# Squares that vanish on the high-spin state: the three half-filled orbitals of MnH⁺ with its Mn–H bond stretched to 2.85 Å, taken as a quartet

MnH⁺, with its Mn–H bond stretched from 1.67 to 2.85 Å. It lies along z. We keep 3 electrons in 3 localized ROHF/def2-TZVP orbitals of the quartet, and freeze the other 22. Half filled in the mean field: 1 = dxz(Mn), 2 = d(Mn), 3 = dxy(Mn).

H = Σ h_pq E_pq + ½ Σ (pq|rs) (E_pq E_rs − δ_qr E_ps), where E_pq = a†_p↑ a_q↑ + a†_p↓ a_q↓. It is defined by these rounded integrals, in millihartree, with h_pq = h_qp and (pq|rs) = (qp|rs) = (rs|pq). Any others are zero.
h11 = −2511, h22 = −2537, h33 = −2512
(11|11) = 879, (11|22) = 827, (11|33) = 809, (22|22) = 877, (22|33) = 830, (33|33) = 876
(12|12) = 26, (13|13) = 34, (23|23) = 24

Proved bounds are rounded outwards. Means, estimates and other approximate numbers below are rounded one at a time, so a list of them can miss its exact total in the last digit, and one that shows as zero may just be small.

The determinant |↑↑↑⟩, with every spin up, is the only one with its spin, so it is an exact eigenstate. Its energy is E₀ = −2511 − 2537 − 2512 + 827 + 809 + 830 − 26 − 34 − 24 = −5178. Is it the lowest state of 3 electrons, and by how much? The aim is to decide that by writing H − E₀ as a sum of squares |A|² = A†A with nothing left over.

Diagonalizing in floating point finds no lower state, so try to prove that there is none.

## Which squares can appear

The squares must add up to zero in this state, so each A must annihilate it. Write E12 for E_pq with p = 1 and q = 2, n1 = E11 and T12 = E12 + E21. The state has no singlet pair to remove and no room to add one, so P_pp = a_p↓ a_p↑ and P_pq = a_q↓ a_p↑ + a_p↓ a_q↑ annihilate it, and so do their adjoints. No electron can move either, so E_pq − δ_pq annihilates it too. Operators that remove a triplet pair don't, so the repulsion of triplet pairs has to be disposed of in some other way. Between the pairs pq and rs it is (pr|qs) − (ps|qr), with the lower triangle
12: 801
13: 0, 775
23: 0, 0, 806

## Cancelling the triplet repulsion

Each electron has two partners, so for any symmetric matrix λ we may subtract λ(1) + λ(2) from the repulsion of every pair if we add 2 λ to h. With three orbitals, λ has just as many elements as the triplet matrix, and cancels it exactly. The diagonal needs λ_pp + λ_qq = (pp|qq) − (pq|pq), and the rest λ_pq = (pq|rr) − (pr|rq), where r is the third orbital:
λ11 = 385, λ22 = 416, λ33 = 390

What remains is H − E₀ = Σ M_xy P_x†P_y + f. Between the pairs pq and rs, M is half of (pr|qs) + (ps|qr) for the shifted repulsion:
P11: 109
P22: 26, 45
P33: 34, 24, 96
P12: 0, 0, 0, 26
P13: 0, 0, 0, 0, 34
P23: 0, 0, 0, 0, 0, 24
The one-electron part f vanishes in the high-spin state. With its highest level taken as zero, it is
f = 63 − 36 n1 − 27 n3

## Paying for the one-electron part

Let N_s = Σ |P_pp|² + ½ Σ_{p<q} |P_pq|² count the singlet pairs. It equals (3.75 − S(S + 1))/2 for total spin S, and so does the same sum for the adjoints. Call the margin of a matrix the largest γ for which its quadratic form is still a sum of squares after subtracting γ N_s. It is the lowest eigenvalue between normalized pairs, which we round down and check exactly. M has the margin 32.9, but f favours pairing the electrons in its lowest eigenvectors, and has to be paid for first.

The squares of the adjoints supply one-electron terms. For different p, q and r,
P_pp P_pp† − P_pp† P_pp = 1 − n_p
P_pq P_pq† − P_pq† P_pq = 2 − n_p − n_q
P_pq P_pp† − P_pp† P_pq = −E_pq
P_rq P_rp† − P_rp† P_rq = −E_pq
So look for a symmetric Q with Σ Q_xy (P_y P_x† − P_x† P_y) = f, up to a multiple of the fixed number of electrons. Then what remains is Σ Q_xy P_y P_x† + Σ (M − Q)_xy P_x†P_y. The simplest solution pays for each level with its own P_pp, and for each hop with the P_pp of the lower of its two orbitals:
Q(P11, P11) = 36, Q(P33, P33) = 27
Q has the margin 0 and M − Q has 28.6, so H − E₀ ≥ 28.6 N_s.

There are more unknowns than equations, so the other pairs can share the load. A numerical search for the largest total margin reaches about 32.9 (computed, not proved), and its rounded Q is
Q(P11, P11) = 20, Q(P22, P22) = 2, Q(P33, P33) = 11, Q(P13, P13) = 18, Q(P11, P22) = 5, Q(P22, P33) = 3
Q has the margin −0.1 and M − Q has 32, so H − E₀ ≥ 31.9 N_s.

## Result

So it is proved that the multiplet with S = 3/2 is the only ground state of this Hamiltonian, as Hund's first rule would suggest, with the energy −5178 exactly, and that every other spin lies above it by at least the amount in the table. Only these orbitals take part, and they were optimized for one spin, so this doesn't settle the molecule's own spin.
The last column comes from diagonalizing in floating point, and isn't part of the proof.

| S | N_s | lower bound on its energy minus E₀ | computed |
| --- | --- | --- | --- |
| 1/2 | 1.5 | 47.85 | 74.8 |

# The same method for the four half-filled orbitals of FeHF with its Fe–F bond stretched to 2.05 Å, taken as a quintet

FeHF, bent to 120°, with its Fe–F bond stretched from 1.77 to 2.05 Å. It lies in the xy plane. Bond lengths in Å: Fe–H 1.60. We keep 4 electrons in 4 localized ROHF/def2-SVP orbitals of the quintet, and freeze the other 32. Half filled in the mean field: 1 = d′′(Fe), 2 = dxz(Fe), 3 = d′(Fe), 4 = d(Fe). Only the repulsion integrals that round to at least 3 millihartree in size are kept, and the mean field of the others is included in h.

H = Σ h_pq E_pq + ½ Σ (pq|rs) (E_pq E_rs − δ_qr E_ps), where E_pq = a†_p↑ a_q↑ + a†_p↓ a_q↓. It is defined by these rounded integrals, in millihartree, with h_pq = h_qp and (pq|rs) = (qp|rs) = (rs|pq). Any others are zero.
h11 = −3090, h22 = −3211, h33 = −3118, h44 = −3229, h13 = 22, h14 = −9, h34 = −12
(11|11) = 911, (11|22) = 845, (11|33) = 834, (11|44) = 840, (22|22) = 933, (22|33) = 839, (22|44) = 886, (33|33) = 885, (33|44) = 853, (44|44) = 932
(12|12) = 38, (13|13) = 32, (14|14) = 41, (23|23) = 35, (24|24) = 23, (34|34) = 28
(11|13) = −7, (11|34) = 7, (22|13) = −4, (22|14) = −13, (33|13) = −7, (33|14) = 20, (33|34) = 4, (44|13) = −11, (44|34) = 4
(12|24) = 7, (13|34) = −10

The determinant |↑↑↑↑⟩, with every spin up, is the only one with its spin, so it is an exact eigenstate. Its energy is E₀ = −3090 − 3211 − 3118 − 3229 + 845 + 834 + 840 + 839 + 886 + 853 − 38 − 32 − 41 − 35 − 23 − 28 = −7748. Is it the lowest state of 4 electrons, and by how much? The aim is to decide that by writing H − E₀ as a sum of squares |A|² = A†A with nothing left over.

Diagonalizing in floating point finds no lower state, so try to prove that there is none.

## Which squares can appear

The state has no singlet pair to remove and no room to add one, so P_pp = a_p↓ a_p↑ and P_pq = a_q↓ a_p↑ + a_p↓ a_q↑ annihilate it, and so do their adjoints. Operators that remove a triplet pair don't, so the repulsion of triplet pairs has to be disposed of in some other way. Between the pairs pq and rs it is (pr|qs) − (ps|qr), with the lower triangle
12: 807
13: 0, 802
14: 0, 7, 799
23: 4, 0, 0, 804
24: 20, 0, 0, 0, 863
34: 0, −30, −11, 0, 0, 825

## Cancelling the triplet repulsion

Each electron has three partners, so for any symmetric matrix λ we may subtract λ(1) + λ(2) from the repulsion of every pair if we add 3 λ to h. The least-squares choice is λ = (v − tr v/6)/2, where v_pq = Σ_r ((pq|rr) − (pr|rq)) is the mean field. Rounded, it is
λ11 = 387, λ22 = 420, λ33 = 399, λ44 = 427, λ13 = −8, λ14 = 5, λ34 = 4

That leaves a much smaller triplet repulsion w,
12: 0
13: 0, 16
14: 0, 3, −15
23: −4, 0, 0, −15
24: 25, 0, 0, −4, 16
34: 0, −25, −3, 0, 0, −1
Take w_pq,rs to be antisymmetric in p, q and in r, s. Up to one-electron terms, this repulsion is ¼ Σ w_pq,rs (E_rp − δ_rp)†(E_qs − δ_qs), summed over all four indices, which is a quadratic form in operators that annihilate the state. Its lowest eigenvalue is at least −9.6, so it becomes a sum of squares when 9.6 Σ |E_pq − δ_pq|² is added. That sum is four times the number of singlet pairs, so 38.4 comes off the energy of every singlet pair. The one-electron terms, ¾ Σ w_pr,qr E_pq, are 0.75 n1 + 0.75 n2 + 0.75 T13 − 0.75 T34, and they join h.

What remains is H − E₀ ≥ Σ M_xy P_x†P_y + f. Between the pairs pq and rs, M is half of (pr|qs) + (ps|qr) for the shifted repulsion, less 38.4 on the diagonal for each P_pp and 19.2 for each P_pq, as those have the squared norm 2:
P11: 98.6
P22: 38, 54.6
P33: 32, 35, 48.6
P44: 41, 23, 28, 39.6
P12: 0, 0, 0, 0, 18.8
P13: 1, 0, 1, 0, 0, 20.8
P14: −5, 7, −10, −5, 0, 1.5, 14.3
P23: 0, 0, 0, 0, 2, 0, 0, 8.3
P24: 0, 0, 0, 0, −5.5, 0, 0, −2, 11.8
P34: 0, 0, 0, 0, 0, 2.5, −1.5, 0, 0, 8.3
The one-electron part f vanishes in the high-spin state. With its highest level taken as zero, it is
f = 63.5 − 7.25 n1 − 29.25 n2 − 27 n4 − 1.25 T13 + 6 T14 − 0.75 T34

## Paying for the one-electron part

Let N_s = Σ |P_pp|² + ½ Σ_{p<q} |P_pq|² count the singlet pairs. It equals (6 − S(S + 1))/2 for total spin S, and so does the same sum for the adjoints. M has the margin 3.1, but f favours pairing the electrons in its lowest eigenvectors, and has to be paid for first.

The simplest solution pays for each level with its own P_pp, and for each hop with the P_pp of the lower of its two orbitals:
Q(P11, P11) = 7.25, Q(P22, P22) = 29.25, Q(P44, P44) = 27, Q(P11, P13) = 1.25, Q(P44, P14) = −6, Q(P44, P34) = 0.75
Q has the margin −2.5 and M − Q has −12.1, so H − E₀ ≥ −14.6 N_s.

A numerical search for the largest total margin reaches about 3.1 (computed, not proved), and its rounded Q is
Q(P22, P22) = 17, Q(P33, P33) = 0.75, Q(P44, P44) = 12.75, Q(P12, P12) = 3, Q(P14, P14) = 5, Q(P24, P24) = 10, Q(P22, P33) = 2, Q(P22, P44) = −4, Q(P22, P14) = 9, Q(P22, P34) = 2, Q(P33, P13) = 0.25, Q(P33, P14) = 1, Q(P44, P14) = −1, Q(P44, P34) = 1.75, Q(P12, P24) = −5, Q(P14, P34) = 1, Q(P23, P24) = −1
Q has the margin −1.3 and M − Q has 2.4, so H − E₀ ≥ 1.1 N_s.

## Result

So it is proved that the multiplet with S = 2 is the only ground state of this Hamiltonian, as Hund's first rule would suggest, with the energy −7748 exactly, and that every other spin lies above it by at least the amount in the table. Only these orbitals take part, and they were optimized for one spin, so this doesn't settle the molecule's own spin.
The last column comes from diagonalizing in floating point, and isn't part of the proof.

| S | N_s | lower bound on its energy minus E₀ | computed |
| --- | --- | --- | --- |
| 1 | 2 | 2.2 | 98.6 |
| 0 | 3 | 3.3 | 146.1 |

# The same method for the four half-filled orbitals of FeHF with its Fe–F bond stretched to 2.90 Å, taken as a quintet

FeHF, bent to 120°, with its Fe–F bond stretched from 1.77 to 2.90 Å. It lies in the xy plane. Bond lengths in Å: Fe–H 1.60. We keep 4 electrons in 4 localized ROHF/def2-SVP orbitals of the quintet, and freeze the other 32. Half filled in the mean field: 1 = d′′′′(Fe), 2 = d′′(Fe), 3 = d′′′(Fe), 4 = d′(Fe). Only the repulsion integrals that round to at least 3 millihartree in size are kept, and the mean field of the others is included in h.

H = Σ h_pq E_pq + ½ Σ (pq|rs) (E_pq E_rs − δ_qr E_ps), where E_pq = a†_p↑ a_q↑ + a†_p↓ a_q↓. It is defined by these rounded integrals, in millihartree, with h_pq = h_qp and (pq|rs) = (qp|rs) = (rs|pq). Any others are zero.
h11 = −3158, h22 = −3293, h33 = −3239, h44 = −3318, h13 = −33, h14 = −3, h34 = −4
(11|11) = 902, (11|22) = 845, (11|33) = 839, (11|44) = 839, (22|22) = 937, (22|33) = 851, (22|44) = 890, (33|33) = 910, (33|44) = 870, (44|44) = 939
(12|12) = 37, (13|13) = 34, (14|14) = 41, (23|23) = 36, (24|24) = 24, (34|34) = 27
(11|13) = 14, (11|34) = 4, (22|13) = 12, (22|14) = −17, (33|13) = 14, (33|14) = 19, (44|13) = 9
(12|24) = 8, (13|34) = −10, (14|34) = 3

The determinant |↑↑↑↑⟩, with every spin up, is the only one with its spin, so it is an exact eigenstate. Its energy is E₀ = −3158 − 3293 − 3239 − 3318 + 845 + 839 + 839 + 851 + 890 + 870 − 37 − 34 − 41 − 36 − 24 − 27 = −8073. Is it the lowest state of 4 electrons, and by how much? The aim is to decide that by writing H − E₀ as a sum of squares |A|² = A†A with nothing left over.

Diagonalizing in floating point finds no lower state, so try to prove that there is none.

## Which squares can appear

The state has no singlet pair to remove and no room to add one, so P_pp = a_p↓ a_p↑ and P_pq = a_q↓ a_p↑ + a_p↓ a_q↑ annihilate it, and so do their adjoints. Operators that remove a triplet pair don't, so the repulsion of triplet pairs has to be disposed of in some other way. Between the pairs pq and rs it is (pr|qs) − (ps|qr), with the lower triangle
12: 808
13: 0, 805
14: 0, 4, 798
23: −12, 0, 0, 815
24: 25, 0, 0, 0, 866
34: 0, −29, 6, 0, 0, 843

## Cancelling the triplet repulsion

Each electron has three partners, so for any symmetric matrix λ we may subtract λ(1) + λ(2) from the repulsion of every pair if we add 3 λ to h. The least-squares choice is λ = (v − tr v/6)/2, where v_pq = Σ_r ((pq|rr) − (pr|rq)) is the mean field. Rounded, it is
λ11 = 383, λ22 = 422, λ33 = 409, λ44 = 431, λ13 = 9, λ14 = 2, λ34 = 2

That leaves a much smaller triplet repulsion w,
12: 3
13: 0, 13
14: 0, 2, −16
23: −3, 0, 0, −16
24: 27, 0, 0, −2, 13
34: 0, −27, −3, 0, 0, 3
Up to one-electron terms, this repulsion is ¼ Σ w_pq,rs (E_rp − δ_rp)†(E_qs − δ_qs), summed over all four indices, which is a quadratic form in operators that annihilate the state. Its lowest eigenvalue is at least −9.9, so it becomes a sum of squares when 9.9 Σ |E_pq − δ_pq|² is added. That sum is four times the number of singlet pairs, so 39.6 comes off the energy of every singlet pair.

What remains is H − E₀ ≥ Σ M_xy P_x†P_y + f. Between the pairs pq and rs, M is half of (pr|qs) + (ps|qr) for the shifted repulsion, less 39.6 on the diagonal for each P_pp and 19.8 for each P_pq, as those have the squared norm 2:
P11: 96.4
P22: 37, 53.4
P33: 34, 36, 52.4
P44: 41, 24, 27, 37.4
P12: 0, 0, 0, 0, 18.7
P13: 5, 0, 5, 3, 0, 20.7
P14: −2, 8, −10, −2, 0, 1, 13.2
P23: 0, 0, 0, 0, 1.5, 0, 0, 8.2
P24: 0, 0, 0, 0, −5.5, 0, 0, −1, 10.7
P34: 0, 0, −2, −2, 0, 3.5, 1.5, 0, 0, 8.7
The one-electron part f vanishes in the high-spin state. With its highest level taken as zero, it is
f = 37 − 18 n2 − 3 n3 − 16 n4 − 6 T13 + 3 T14 + 2 T34

## Paying for the one-electron part

Let N_s = Σ |P_pp|² + ½ Σ_{p<q} |P_pq|² count the singlet pairs. It equals (6 − S(S + 1))/2 for total spin S, and so does the same sum for the adjoints. M has the margin 2, but f favours pairing the electrons in its lowest eigenvectors, and has to be paid for first.

The simplest solution pays for each level with its own P_pp, and for each hop with the P_pp of the lower of its two orbitals:
Q(P22, P22) = 18, Q(P33, P33) = 3, Q(P44, P44) = 16, Q(P33, P13) = 6, Q(P44, P14) = −3, Q(P44, P34) = −2
Q has the margin −7.2 and M − Q has −5.8, so H − E₀ ≥ −13 N_s.

A numerical search for the largest total margin reaches about 2.0 (computed, not proved), and its rounded Q is
Q(P22, P22) = 4, Q(P33, P33) = 1, Q(P44, P44) = 10, Q(P12, P12) = 4, Q(P14, P14) = 1, Q(P23, P23) = 6, Q(P24, P24) = 9, Q(P34, P34) = 1, Q(P22, P44) = −1, Q(P22, P14) = 2, Q(P22, P34) = 2, Q(P12, P23) = 5, Q(P12, P24) = −3, Q(P14, P34) = 1, Q(P23, P24) = −2
Q has the margin −0.5 and M − Q has 1.6, so H − E₀ ≥ 1.1 N_s.

## Result

So it is proved that the multiplet with S = 2 is the only ground state of this Hamiltonian, as Hund's first rule would suggest, with the energy −8073 exactly, and that every other spin lies above it by at least the amount in the table. Only these orbitals take part, and they were optimized for one spin, so this doesn't settle the molecule's own spin.
The last column comes from diagonalizing in floating point, and isn't part of the proof.

| S | N_s | lower bound on its energy minus E₀ | computed |
| --- | --- | --- | --- |
| 1 | 2 | 2.2 | 102.9 |
| 0 | 3 | 3.3 | 150.6 |

# The same method for the four half-filled orbitals of FeHF with its Fe–F bond stretched to 4.20 Å, taken as a quintet

FeHF, bent to 120°, with its Fe–F bond stretched from 1.77 to 4.20 Å. It lies in the xy plane. Bond lengths in Å: Fe–H 1.60. We keep 4 electrons in 4 localized ROHF/def2-SVP orbitals of the quintet, and freeze the other 32. Half filled in the mean field: 1 = d′(Fe), 2 = d′′(Fe), 3 = d′′′(Fe), 4 = d′′′′(Fe). Only the repulsion integrals that round to at least 3 millihartree in size are kept, and the mean field of the others is included in h.

H = Σ h_pq E_pq + ½ Σ (pq|rs) (E_pq E_rs − δ_qr E_ps), where E_pq = a†_p↑ a_q↑ + a†_p↓ a_q↓. It is defined by these rounded integrals, in millihartree, with h_pq = h_qp and (pq|rs) = (qp|rs) = (rs|pq). Any others are zero.
h11 = −3331, h22 = −3341, h33 = −3271, h44 = −3259, h13 = −29, h34 = −2
(11|11) = 925, (11|22) = 870, (11|33) = 856, (11|44) = 850, (22|22) = 938, (22|33) = 852, (22|44) = 861, (33|33) = 888, (33|44) = 834, (44|44) = 931
(12|12) = 31, (13|13) = 25, (14|14) = 39, (23|23) = 30, (24|24) = 37, (34|34) = 37
(11|13) = 14, (11|34) = 14, (22|14) = 13, (22|34) = −12, (33|13) = 13, (33|14) = −13, (44|13) = 18
(12|23) = 6, (12|24) = −7, (13|14) = −6, (13|34) = 7, (23|24) = 6

The determinant |↑↑↑↑⟩, with every spin up, is the only one with its spin, so it is an exact eigenstate. Its energy is E₀ = −3331 − 3341 − 3271 − 3259 + 870 + 856 + 850 + 852 + 861 + 834 − 31 − 25 − 39 − 30 − 37 − 37 = −8278. Is it the lowest state of 4 electrons, and by how much? The aim is to decide that by writing H − E₀ as a sum of squares |A|² = A†A with nothing left over.

Diagonalizing in floating point finds no lower state, so try to prove that there is none.

## Which squares can appear

The state has no singlet pair to remove and no room to add one, so P_pp = a_p↓ a_p↑ and P_pq = a_q↓ a_p↑ + a_p↓ a_q↑ annihilate it, and so do their adjoints. Operators that remove a triplet pair don't, so the repulsion of triplet pairs has to be disposed of in some other way. Between the pairs pq and rs it is (pr|qs) − (ps|qr), with the lower triangle
12: 839
13: 0, 831
14: 0, 20, 811
23: 6, 0, 0, 822
24: −20, 0, 0, −18, 824
34: 0, 20, 18, 0, 0, 797

## Cancelling the triplet repulsion

Each electron has three partners, so for any symmetric matrix λ we may subtract λ(1) + λ(2) from the repulsion of every pair if we add 3 λ to h. The least-squares choice is λ = (v − tr v/6)/2, where v_pq = Σ_r ((pq|rr) − (pr|rq)) is the mean field. Rounded, it is
λ11 = 420, λ22 = 422, λ33 = 404, λ44 = 395, λ13 = 6, λ34 = 1

That leaves a much smaller triplet repulsion w,
12: −3
13: 0, 7
14: 0, 19, −4
23: 12, 0, 0, −4
24: −20, 0, 0, −19, 7
34: 0, 20, 12, 0, 0, −2
Up to one-electron terms, this repulsion is ¼ Σ w_pq,rs (E_rp − δ_rp)†(E_qs − δ_qs), summed over all four indices, which is a quadratic form in operators that annihilate the state. Its lowest eigenvalue is at least −10, so it becomes a sum of squares when 10 Σ |E_pq − δ_pq|² is added. That sum is four times the number of singlet pairs, so 40 comes off the energy of every singlet pair. The one-electron terms, ¾ Σ w_pr,qr E_pq, are 0.75 n3 + 0.75 n4, and they join h.

What remains is H − E₀ ≥ Σ M_xy P_x†P_y + f. Between the pairs pq and rs, M is half of (pr|qs) + (ps|qr) for the shifted repulsion, less 40 on the diagonal for each P_pp and 20 for each P_pq, as those have the squared norm 2:
P11: 45
P22: 31, 54
P33: 25, 30, 40
P44: 39, 37, 37, 101
P12: 0, 0, 0, 0, 9.5
P13: 8, 6, 7, 0, 0, 8.5
P14: 0, −7, 7, 0, 0, 3.5, 17
P23: 0, 0, 0, 0, 0, 0, 0, 8
P24: 0, 0, 0, 0, 3, 0, 0, −3.5, 20.5
P34: −6, 6, −1, −1, 0, −3, 6, 0, 0, 16
The one-electron part f vanishes in the high-spin state. With its highest level taken as zero, it is
f = 44.5 − 12.75 n1 − 16.75 n2 − 15 n4 − 11 T13 + T34

## Paying for the one-electron part

Let N_s = Σ |P_pp|² + ½ Σ_{p<q} |P_pq|² count the singlet pairs. It equals (6 − S(S + 1))/2 for total spin S, and so does the same sum for the adjoints. M has the margin 1, but f favours pairing the electrons in its lowest eigenvectors, and has to be paid for first.

The simplest solution pays for each level with its own P_pp, and for each hop with the P_pp of the lower of its two orbitals:
Q(P11, P11) = 12.75, Q(P22, P22) = 16.75, Q(P44, P44) = 15, Q(P11, P13) = 11, Q(P44, P34) = −1
Q has the margin −10.5 and M − Q has −10, so H − E₀ ≥ −20.5 N_s.

A numerical search for the largest total margin reaches about 1.0 (computed, not proved), and its rounded Q is
Q(P11, P11) = 7.75, Q(P22, P22) = 3.75, Q(P44, P44) = 1, Q(P12, P12) = 7, Q(P13, P13) = 1, Q(P14, P14) = 5, Q(P23, P23) = 2, Q(P24, P24) = 12, Q(P34, P34) = 5, Q(P11, P22) = 5, Q(P11, P13) = 3, Q(P22, P13) = 2, Q(P22, P14) = −1, Q(P22, P34) = −1, Q(P12, P23) = 3, Q(P14, P34) = 5, Q(P23, P24) = −1
Q has the margin −0.3 and M − Q has 0.9, so H − E₀ ≥ 0.6 N_s.

## Result

So it is proved that the multiplet with S = 2 is the only ground state of this Hamiltonian, as Hund's first rule would suggest, with the energy −8278 exactly, and that every other spin lies above it by at least the amount in the table. Only these orbitals take part, and they were optimized for one spin, so this doesn't settle the molecule's own spin.
The last column comes from diagonalizing in floating point, and isn't part of the proof.

| S | N_s | lower bound on its energy minus E₀ | computed |
| --- | --- | --- | --- |
| 1 | 2 | 1.2 | 110.9 |
| 0 | 3 | 1.8 | 150.3 |